The transverse-field Ising model on a closed ladder of 7 rungs with crossed diagonals, at Γ = 1.5

With Pauli matrices on 14 sites, H = C − Γ Σ Xᵢ and C = Σ J ZᵢZⱼ over 35 bonds:
J = 1 on the path 1–2–…–14, 1–7, 1–8, 1–9, 1–14, 2–8, 2–9, 2–10, 3–9, 3–10, 3–11, 4–10, 4–11, 4–12, 5–11, 5–12, 5–13, 6–12, 6–13, 6–14, 7–13, 7–14, 8–14
Bound the lowest energy E₀.

Bounds are rounded outwards (lower ones down, upper ones up), and the values g(b) are rounded down before they are summed. Errors come from the printed bounds.

C is least, −15, in 28 configurations, such as {1,3,5,6,8,10,12} down, which frustrates 1–8, 2–9, 3–10, 4–11, 5–6, 5–12, 6–12, 7–13, 7–14, 13–14. So −15 − 14×1.5 = −36 ≤ E₀ ≤ −21, the energy with every X = 1. Give each site half of its bonds' energy, of size at most ½Σ|J|. Xᵢ anticommutes with that, so E₀ ≥ −14×√(1.5² + 2.5²) ≥ −40.817. That ignores frustration. Sharing out only 0.3C, and bounding the rest by C's minimum, E₀ ≥ −0.7×15 − 14×√(1.5² + 0.75²) ≥ −33.979.

No off-diagonal element is positive, so E₀ ≥ min Hψ/ψ over configurations, for any ψ > 0 (Barta). Take ψ = r^(C/2) with r = 0.802. If flipping site i raises C by 2bᵢ, then Hψ/ψ = Σ g(bᵢ) with g(b) = −b/2 − 1.5×0.802ᵇ, which is at least −2.998 at b = 5, −2.274 at 3, −1.703 at 1, −1.371 at −1, −1.408 at −3, −2.021 at −5. The worst configuration at 7 of the 20 values of C:
C | configurations | down spins of the worst | Hψ/ψ
−15 | 28 | {1,3,5,6,8,10,12} | 8g(3) + 6g(1) ≥ −28.41
−13 | 70 | {1,3,5,8,10,12} | 10g(3) + 4g(−1) ≥ −28.224
−11 | 112 | {1,3,4,5,6,8,10} | 6g(3) + 6g(1) + 2g(−1) ≥ −26.604
−3 | 2576 | {1,2,4,6,8} | 2g(5) + 6g(1) + 4g(−1) + 2g(−3) ≥ −24.514
5 | 784 | {1,3,5} | 3g(5) + 4g(−1) + 7g(−3) ≥ −24.334
11 | 224 | {1,2,3,8} | 2g(3) + 2g(1) + 4g(−1) + 2g(−3) + 4g(−5) ≥ −24.338
35 | 2 | {} | 14g(−5) ≥ −28.294
The other 13 values of C give at least −27.212, so Barta's bound is E₀ ≥ −28.41.

The eigenvector certifies −25.24333 ≤ E₀ ≤ −25.24332. It has mean X ≈ 0.79, and weight ≈ 0.14 on the 28 minima of C. Optimized Barta and Rayleigh bounds, with sizes counted after symmetry, and errors from that upper end relative to the 4.24332 that it gains below −21:
  log ψ ∝ C (1 parameter): −28.400 (74%) and −24.817 (10%)
  a weight per bond (2 parameters): −26.701 (34%) and −25.108 (3.2%)
  + ZᵢZⱼ at distance 2 (3 parameters): −25.797 (13%) and −25.229 (0.34%)
  + all ZᵢZⱼ (4 parameters): −25.659 (9.8%) and −25.2339 (0.22%)
  + any function of each bᵢ (7 parameters): −25.498 (6.0%) and −25.2380 (0.13%)
Minimizing ⟨H⟩ subject only to ⟨O†O⟩ ≥ 0 needs no enumeration. It gives −25.913 (16%; 13 moments) with O spanned by 1 and single Paulis, −25.913 (16%; 29 moments) with bond ZZ too and −25.375 (3.1%; 156 moments, 1 s) with all bond strings.

The two simple lower bounds at other fields, each retuned, with wC shared out among the sites and the rest bounded by C's minimum:
Γ | w | anticommutation ≥ | r | Barta ≥ | E₀ ≤
0.25 | 0.05 | −18.17 | 0.585 | −16.28 | −15.51
1 | 0.2 | −27.66 | 0.753 | −22.94 | −20.30
3 | 0.55 | −52.96 | 0.8751 | −46.84 | −44.23
10 | 1 | −144.31 | 0.9544 | −141.85 | −140.78